Ising ring of five spins with a uniform cavity mode

With Pauli matrices X, Y, Z, and no cut-off on the quanta, whose energy is the unit,
H = h + a†a + gV(a + a†), g = 0.4,
h = 0.5(X₁ + X₂ + X₃ + X₄ + X₅) − 0.5(Z₁Z₂ + Z₁Z₅ + Z₂Z₃ + Z₃Z₄ + Z₄Z₅),
V = X₁ + X₂ + X₃ + X₄ + X₅.
Enclose the lowest energy E.

Bounds are rounded outwards (lower ones down, upper ones up). Gaps come from the printed numbers.

h has the lowest level −3.236. With |A|² = A†A, dropping |a + gV|² leaves h − 0.16V² ≥ −6.722, where
V² = 5 + 2(X₁X₂ + X₁X₃ + X₁X₄ + X₁X₅ + X₂X₃ + X₂X₄ + X₂X₅ + X₃X₄ + X₃X₅ + X₄X₅).
The bound ignores the commutators
C = [h, V] = −i(Y₁Z₂ + Z₁Y₂ + Y₁Z₅ + Z₁Y₅ + Y₂Z₃ + Z₂Y₃ + Y₃Z₄ + Z₃Y₄ + Y₄Z₅ + Z₄Y₅),
D = [V, C] = −4(Y₁Y₂ − Z₁Z₂ + Y₁Y₅ − Z₁Z₅ + Y₂Y₃ − Z₂Z₃ + Y₃Y₄ − Z₃Z₄ + Y₄Y₅ − Z₄Z₅),
C†C = 10 + 2(X₁X₂ + Y₁Y₃ + Z₁Z₃ + Y₁Y₄ + Z₁Z₄ + X₁X₅ + X₂X₃ + Y₂Y₄ + Z₂Z₄ + Y₂Y₅ + Z₂Z₅ + X₃X₄ + Y₃Y₅ + Z₃Z₅ + X₄X₅) + 2(Y₁Z₂Y₃Z₄ + Y₁Z₂Z₃Y₄ + Z₁Y₂Y₃Z₄ + Z₁Y₂Z₃Y₄ + Y₁Y₂Z₃Z₅ + Y₁Z₂Y₃Z₅ + Z₁Y₂Z₃Y₅ + Z₁Z₂Y₃Y₅ + Y₁Z₂Y₄Z₅ + Y₁Z₂Z₄Y₅ + Z₁Y₂Y₄Z₅ + Z₁Y₂Z₄Y₅ + Y₁Y₃Z₄Z₅ + Y₁Z₃Y₄Z₅ + Z₁Y₃Z₄Y₅ + Z₁Z₃Y₄Y₅ + Y₂Z₃Y₄Z₅ + Y₂Z₃Z₄Y₅ + Z₂Y₃Y₄Z₅ + Z₂Y₃Z₄Y₅).

Eigenstates have ⟨[H, Va]⟩ = ⟨(C − V)a − gV²⟩ = 0. Adding cg times this and its adjoint turns the square into |a + g(1 − c)V − gcC|², and leaves h − g²[(1 + c²)V² − c(1 − c)D + c²C†C]. Its lowest level, a lower bound on E for any c, is at least −6.703 at c = 0.02, −6.696 at 0.03, −6.689 at 0.05, −6.702 at 0.1 and −6.761 at 0.15 (near the best of eleven values tried, 20 ms in all). For c = 0.05 the operator is
h − 0.1604V² + 0.0076D − 0.0004C†C = −0.806 + 0.5(X₁ + X₂ + X₃ + X₄ + X₅) − 0.3216(X₁X₂ + X₁X₅ + X₂X₃ + X₃X₄ + X₄X₅) − 0.0304(Y₁Y₂ + Y₁Y₅ + Y₂Y₃ + Y₃Y₄ + Y₄Y₅) − 0.4696(Z₁Z₂ + Z₁Z₅ + Z₂Z₃ + Z₃Z₄ + Z₄Z₅) − 0.3208(X₁X₃ + X₁X₄ + X₂X₄ + X₂X₅ + X₃X₅) − 0.0008(Y₁Y₃ + Z₁Z₃ + Y₁Y₄ + Z₁Z₄ + Y₂Y₄ + Z₂Z₄ + Y₂Y₅ + Z₂Z₅ + Y₃Y₅ + Z₃Z₅) − 0.0008(Y₁Z₂Y₃Z₄ + Y₁Z₂Z₃Y₄ + Z₁Y₂Y₃Z₄ + Z₁Y₂Z₃Y₄ + Y₁Y₂Z₃Z₅ + Y₁Z₂Y₃Z₅ + Z₁Y₂Z₃Y₅ + Z₁Z₂Y₃Y₅ + Y₁Z₂Y₄Z₅ + Y₁Z₂Z₄Y₅ + Z₁Y₂Y₄Z₅ + Z₁Y₂Z₄Y₅ + Y₁Y₃Z₄Z₅ + Y₁Z₃Y₄Z₅ + Z₁Y₃Z₄Y₅ + Z₁Z₃Y₄Y₅ + Y₂Z₃Y₄Z₅ + Y₂Z₃Z₄Y₅ + Z₂Y₃Y₄Z₅ + Z₂Y₃Z₄Y₅).

The adiabatic bound works with the coordinate q = (a + a†)/2 instead. The zero-point energy of an oscillator of frequency κ gives a†a ≥ (1 − κ²)q² − (1 − κ)/2, and what is left can be minimized at each q. The lowest level of h + 0.8qV is concave in q, so it lies above its chords, and its slope is at most 4 in size. At q = −2.4, −2, …, 2.4 it is at least −7.324, −5.794, −4.331, −3.113, −2.55, −2.583, −3.237, −4.507, −5.983, −7.518, −9.078, −10.65, −12.23. With κ = 0.05 the worst piece is −2.79 − 3.93q + 0.9975q² − 0.475, at q ≈ 1.970, so E ≥ −7.136. A finer and wider grid gives −7.136 at κ = 0.05, and a coherent state at q = 2 gives E ≤ −6.649.

Ritz gives −4.439 with 1 quantum, −5.222 with 2, −6.078 with 4, −6.602 with 8 and −6.6564720 with 16. From below, E ≥ x if every 32×32 pivot Fₙ = h + n − x − (n + 1)g²VFₙ₊₁⁻¹V is positive, where a completed square shows Fₙ ≥ n/2 for large n. With that and Ritz at 35 quanta, E is in [−6.6564807, −6.6564806] (0.1 s). Relative to the shift from h's level (≈ 3.42) the gaps are 1.9% (square), 0.95% (commutator) and 14% (adiabatic).

uncertified means | h | V² | D | C†C
lowest level at c = 0 | −2.88 | 24.04 | 7.04 | 19.40
at c = 0.05 | −2.84 | 24.25 | 6.19 | 19.57
Ritz state, with ⟨a†a⟩ ≈ 3.9 | −2.78 | 24.50 | 4.99 | 20.00

As g varies, with the lower bounds on the left:
g | square | commutator (c) | adiabatic (κ) | E | coherent state
0.1 | −3.400 | −3.387 (0.15) | −3.637 (0.6) | [−3.372, −3.371] | −3.355
0.2 | −3.971 | −3.938 (0.1) | −4.305 (0.25) | [−3.899, −3.898] | −3.875
0.3 | −5.070 | −5.032 (0.1) | −5.452 (0.1) | [−4.993, −4.992] | −4.979
0.4 | −6.722 | −6.689 (0.05) | −7.136 (0.05) | [−6.657, −6.656] | −6.649
0.6 | −11.619 | −11.597 (0.03) | −12.074 (0.05) | [−11.579, −11.578] | −11.576
0.8 | −18.573 | −18.558 (0.02) | −19.046 (0) | [−18.546, −18.545] | −18.545